Two biased qubits with ZZ coupling, and one mode with bond coupling

With Pauli matrices X, Y, Z and an untruncated oscillator a, in units of a's quantum,
H = 0.5(X₁ + X₂) + 1.5(Z₁ + Z₂) + 0.5Z₁Z₂ + a†a + 0.4Z₁Z₂(a + a†).
Bound the ground energy E from below, by sums of squares and by constraints on the ground state's moments.

Bounds are rounded outwards (lower ones down, upper ones up). Gaps and percentages come from the printed numbers, unless stated otherwise.

H is real and commutes with the relabelling (2 → 1, 1 → 2). A Ritz state with up to 6 quanta gives E ≤ −2.85643219, which is S ≈ 0.124 below the uncoupled level at −2.732. Dropping the square A†A with A = 0.4Z₁Z₂ + a leaves −0.16 + 0.5(X₁ + X₂) + 1.5(Z₁ + Z₂) + 0.5Z₁Z₂, so E ≥ −2.8924, a gap of 0.29 S.

Any other squares A†A may be dropped too, if what remains acts on the qubits alone. Letting A combine a, a† and qubit operators of the same symmetry gives −2.85742, closing 97% of that gap. Further terms in A, the best pair first, with the runners-up in brackets:
Z₁Z₂a and Z₁Z₂a†: −2.85658, 99.6% closed (in their place, the pair with X₁X₂a would reach about −2.85725 and that with Y₁Y₂a −2.85735).

Allowing every A that is linear in the oscillator is the same as minimizing ⟨H⟩ over moments of degree 2 with all ⟨A†A⟩ ≥ 0, and gives −2.8564360. An eigenstate also has ⟨[H, O]⟩ = 0, which that optimum violates. Of the most violated cases, these four gain most, with shares from unrounded bounds:
[H, X₁X₂a²] = 0.8Y₁Y₂a − 2X₁X₂a² + 3i(X₁Y₂a² + Y₁X₂a²) has the mean −0.0027. Imposed alone, it closes 18% of what is left.
[H, iX₁Y₂a²] = −0.8iY₁X₂a + 3(X₁X₂a² − Y₁Y₂a²) − 2iX₁Y₂a² − X₁Z₂a² has the mean 0.0024. Imposed alone, it closes 16% of what is left.
[H, Y₁Y₂a²] = 0.8X₁X₂a − 3i(X₁Y₂a² + Y₁X₂a²) − 2Y₁Y₂a² + i(Y₁Z₂a² + Z₁Y₂a²) has the mean 0.0022. Imposed alone, it closes 13% of what is left.
[H, Z₁Z₂a²] = −0.8a − i(Y₁Z₂a² + Z₁Y₂a²) − 2Z₁Z₂a² has the mean 5.0e-4. Imposed alone, it closes 1.0% of what is left.
A ground state has ⟨O†[H, O]⟩ ≥ 0 as well, since O cannot lower its energy. One case limits the fourth moment:
O = a²: ⟨0.8Z₁Z₂a†²a + 2a†²a²⟩ ≤ 0.

In the table O runs over the products whose commutator fits the degree, and ⟨Oᵢ†[H, Oⱼ]⟩ is a positive matrix.
constraints | moments | lower bound | gap/S | time
degree 2: squares | 33 | −2.8564360 | 3.1e-5 | 10 ms
and [H, O] | 33 | −2.8564334 | 9.8e-6 | 20 ms
and O†[H, O] | 33 | −2.85643222* | 2.4e-7 | 60 ms
degree 4: squares alone | 80 | −2.8564360 | 3.1e-5 | 40 ms
and O†[H, O] for O = a² | 80 | −2.85643230 | 8.9e-7 | 40 ms
and [H, O] | 80 | −2.85643224 | 4.0e-7 | 50 ms
and O†[H, O] | 80 | −2.85643221* | 1.6e-7 | 0.2 s
*Proved, but the solver was too inaccurate to tell whether these constraints give more.
Squares of degree 4 alone gain nothing, as their quartic terms cannot cancel. The solver's residuals are bounded with the ground state's ‖aᵏψ‖ ≤ 0.4ᵏ, which follows from taking those powers for O. Maximizing ⟨H⟩ under the last row's constraints gives E ≤ −2.8564321 with no trial state.

With ⟨H⟩ held below the Ritz bound, the sixth row encloses these moments of the equal mixture of ground states:
moment | first row's optimum (uncertified) | proved
⟨X₁⟩ | −0.378 | [−0.3783, −0.3782]
⟨Z₁⟩ | −0.922 | [−0.9217, −0.9216]
⟨Z₁Z₂⟩ | 0.847 | [0.8472, 0.8473]
⟨Z₁Z₂a⟩ | −0.319 | [−0.3194, −0.3193]
⟨a²⟩ | 0.128 | [0.1277, 0.1278]
⟨a†a⟩ | 0.119 | [0.1186, 0.1187]